Free energy of the Ising ferromagnet on the edge-decorated diamond lattice

The infinite edge-decorated diamond lattice has sites A to F in each cell (x,y,z). The bonds are A–B, A–F(0,0,−1), B–C, B–D, B–E(−1,0,0), C–F(0,−1,0), D–F, E–F and their translates, where a bare letter means cell 0. Each site has a spin + or −, and δᵢⱼ is 1 for equal spins and 0 otherwise. The Boltzmann weight has a factor 3^δᵢⱼ for each bond. Up to a shift of the energy's zero, that is H = −ΣJσᵢσⱼ with βJ = 0.549. Z sums these weights on a box of N sites with free boundaries. Bound p = lim (ln Z)/N, which is −βf per site.

Bounds are rounded outwards (lower ones down, upper ones up), and the gaps between them come from the printed numbers.

Give the states +, − independent probabilities (8/9, 1/9) on A, C, D and E; (26/27, 1/27) on B and F. By Gibbs–Bogoliubov, p is at least any state's entropy plus its mean log weight, here 0.2854 + 1.1468 ln 3, so p ≥ 1.5452.

Order the sites by z, then y, then x, then letter, and write the weight as a product of one factor W per site, which depends on that site and on a few earlier ones, its shield. Summing over the last site turns its W into a number R(shield), and so on backwards, so each site multiplies Z by between min R and max R. Moving a positive factor from some sites in one W to their translates in another leaves p unchanged, and can make R more even. Each site is numbered 0, and its shield 1, 2, … is the first k of its list, but always includes those before the semicolon, with which it interacts.
A: F(0,0,−1); E(−1,0,0), F(0,−1,0), F(1,−1,0), F(0,1,−1), F(1,0,−1), F(−1,0,0), F(1,1,−1), F(2,−1,0), F(0,2,−1)
B: A, E(−1,0,0); F(0,−1,0), F(1,−1,0), F(0,1,−1), F(1,0,−1), F(−1,0,0), F(1,1,−1), F(2,−1,0), F(0,2,−1)
C: B, F(0,−1,0);
D: B; F(1,−1,0), F(0,1,−1), F(1,0,−1), F(−1,0,0), F(1,1,−1), F(2,−1,0), F(0,2,−1), F(−1,2,−1), F(0,−1,0)
E: D, F(1,−1,0), F(1,0,−1), F(0,1,−1), F(1,1,−1), F(2,−1,0), F(2,0,−1), F(−1,0,0), F(0,2,−1), F(−1,2,−1)
F: E, D; F(0,1,−1), F(−1,0,0), F(1,−1,0), F(0,2,−1), F(1,1,−1), F(−1,2,−1), F(0,−1,0), F(−1,1,−1)
Shield states are listed up to reversing all spins.

With nothing moved, only the sites that interact with site 0 matter.
A: W = 3^δ₀₁, and R = 3 + 1 = 4 always.
B: W = 3^(δ₀₁ + δ₀₂), so R(++) = 9 + 1 = 10, R(+−) = 2×3 = 6.
C: W = 3^(δ₀₁ + δ₀₂), so R(++) = 9 + 1 = 10, R(+−) = 2×3 = 6.
D: W = 3^δ₀₁, and R = 3 + 1 = 4 always.
E: W = 1, and R = 2 always.
F: W = 3^(δ₀₁ + δ₀₂), so R(++) = 9 + 1 = 10, R(+−) = 2×3 = 6.
Hence 4 × 6 × 6 × 4 × 2 × 6 ≤ e^(6p) ≤ 4 × 10 × 10 × 4 × 2 × 10, and 1.473 ≤ p ≤ 1.729.

At k = 1, move factors from 1,2 of F to 0,1 of E.
A: W = 3^δ₀₁, and R = 3 + 1 = 4 always.
B: W = 3^(δ₀₁ + δ₀₂), so R(++) = 9 + 1 = 10, R(+−) = 2×3 = 6.
C: W = 3^(δ₀₁ + δ₀₂), so R(++) = 9 + 1 = 10, R(+−) = 2×3 = 6.
D: W = 3^δ₀₁, and R = 3 + 1 = 4 always.
E: W = (5/3)^δ₀₁, and R = 5/3 + 1 = 8/3 always.
F: W = 3^(δ₀₁ + δ₀₂) · (3/5)^δ₁₂, and R = 27/5 + 3/5 = 6 always.
Hence 4 × 6 × 6 × 4 × 8/3 × 6 ≤ e^(6p) ≤ 4 × 10 × 10 × 4 × 8/3 × 6, and 1.521 ≤ p ≤ 1.692.

At k = 2, move factors from 1,2 of B to 0,2 of A and 1,2 of F to 0,1 of E.
A: W = 3^δ₀₁ · (5/3)^δ₀₂, so R(++) = 5 + 1 = 6, R(+−) = 3 + 5/3 = 14/3.
B: W = 3^(δ₀₁ + δ₀₂) · (3/5)^δ₁₂, and R = 27/5 + 3/5 = 6 always.
C: W = 3^(δ₀₁ + δ₀₂), so R(++) = 9 + 1 = 10, R(+−) = 2×3 = 6.
D: W = 3^δ₀₁, and R = 3 + 1 = 4 always.
E: W = (5/3)^δ₀₁, and R = 5/3 + 1 = 8/3 always.
F: W = 3^(δ₀₁ + δ₀₂) · (3/5)^δ₁₂, and R = 27/5 + 3/5 = 6 always.
Hence 14/3 × 6 × 6 × 4 × 8/3 × 6 ≤ e^(6p) ≤ 6 × 6 × 10 × 4 × 8/3 × 6, and 1.547 ≤ p ≤ 1.675.

At k = 3, move factors from 1,2 of A to 3,0 of E; 2,3 of A to 0,2 of E; 1,3 of A to 3,0 of F; 1,2 of B to 0,2 of A; 1,3 of B to 0,3 of A; 2,3 of B to 0,2 of E; 1,2 of C to 0,3 of B; 2,3 of E to 0,3 of F and 1,2 of F to 0,1 of E.
A: W = 3^δ₀₁ · (11/14)^δ₁₂ · (26/27)^δ₂₃ · (10/11)^δ₁₃ · (18/11)^δ₀₂ · (11/9)^δ₀₃, so R(+++) = R(+−−) = 260/63 + 130/189 = 130/27, R(++−) = 27/7 + 121/126 = 607/126, R(+−+) = 10/3 + 180/121 = 1750/363.
B: W = 3^(δ₀₁ + δ₀₂) · (11/18)^δ₁₂ · (9/11)^(δ₁₃ + δ₂₃) · (5/3)^δ₀₃, so R(+++) = R(+−+) = R(+−−) = 135/22 + 9/22 = 72/11, R(++−) = 11/2 + 55/54 = 176/27.
C: W = 3^(δ₀₁ + δ₀₂) · (3/5)^δ₁₂, and R = 27/5 + 3/5 = 6 always.
D: W = 3^δ₀₁, and R = 3 + 1 = 4 always.
E: W = (14/11)^δ₀₃ · (27/26)^δ₀₂ · (11/9)^δ₀₂ · (34/33)^δ₂₃ · (13/8)^δ₀₁, so R(+++) = 2.705 + 1.030 = 3.735, R(++−) = 2.0625 + 1.2727 ≈ 3.335, R(+−+) = 2.068 + 1.269 = 3.337, R(+−−) = 1.6742 + 1.6643 ≈ 3.339.
F: W = 3^(δ₀₁ + δ₀₂) · (11/10)^δ₀₃ · (33/34)^δ₀₃ · (8/13)^δ₁₂, so R(+++) = 5.9131 + 0.6154 ≈ 6.529, R(++−) = 5.538 + 0.657 = 6.195, R(+−+) = R(+−−) = 3.203 + 3.000 = 6.203.
Hence, rounding outwards, 130/27 × 176/27 × 6 × 4 × 3.335 × 6.195 ≤ e^(6p) ≤ 1750/363 × 72/11 × 6 × 4 × 3.735 × 6.529, and 1.608 ≤ p ≤ 1.638.

Next, arbitrary moved factors are optimized for each side separately, the lower one by a local search. The upper bound is then the Markov entropy decomposition, which replaces the entropy per site by that of a site given its shield. Gaps are relative to Δ = p − 1.4256, the gain over uniformly random states, which is 0.192 at the midpoint of the best bounds.
k | shield states | p ≥ | p ≤ | gap/Δ | time
0 | 9 | 1.574 | 1.729 | 81% | 0.2 s
1 | 9 | 1.582 | 1.692 | 57% | 0.2 s
2 | 12 | 1.589 | 1.675 | 45% | 0.2 s
3 | 22 | 1.609 | 1.630 | 11% | 0.2 s
4 | 42 | 1.613 | 1.625 | 6.3% | 0.3 s
6 | 162 | 1.6152 | 1.6209 | 3.0% | 0.6 s
8 | 642 | 1.6161 | 1.6195 | 1.8% | 3 s
10 | 2,562 | 1.6165 | 1.6188 | 1.2% | 54 s

The Bethe approximation, 1.6173, is not excluded by the bounds. At k = 6, the upper bound is 1.729 with nothing moved, no better with one-site factors, 1.6211 with pairs, no better with triples and 1.6209 with four-site factors, as with all factors.

The local distribution that attains the k = 10 upper bound has, uncertified, ⟨δᵢⱼ⟩ = 0.758, against 0.860 in the product state. With the weight 3^(δᵢⱼ) changed to w^(δᵢⱼ), the bounds on p are these.
w | product state ≥ | k = 6 ≥ | k = 6 ≤
3/2 | 0.963 | 0.9906692 | 0.9906754
2 | 1.155 | 1.23365 | 1.23393
5/2 | 1.346 | 1.4386 | 1.4404
3 | 1.545 | 1.6152 | 1.6209
4 | 1.891 | 1.915 | 1.930
5 | 2.172 | 2.181 | 2.192
8 | 2.782 | 2.7838 | 2.7862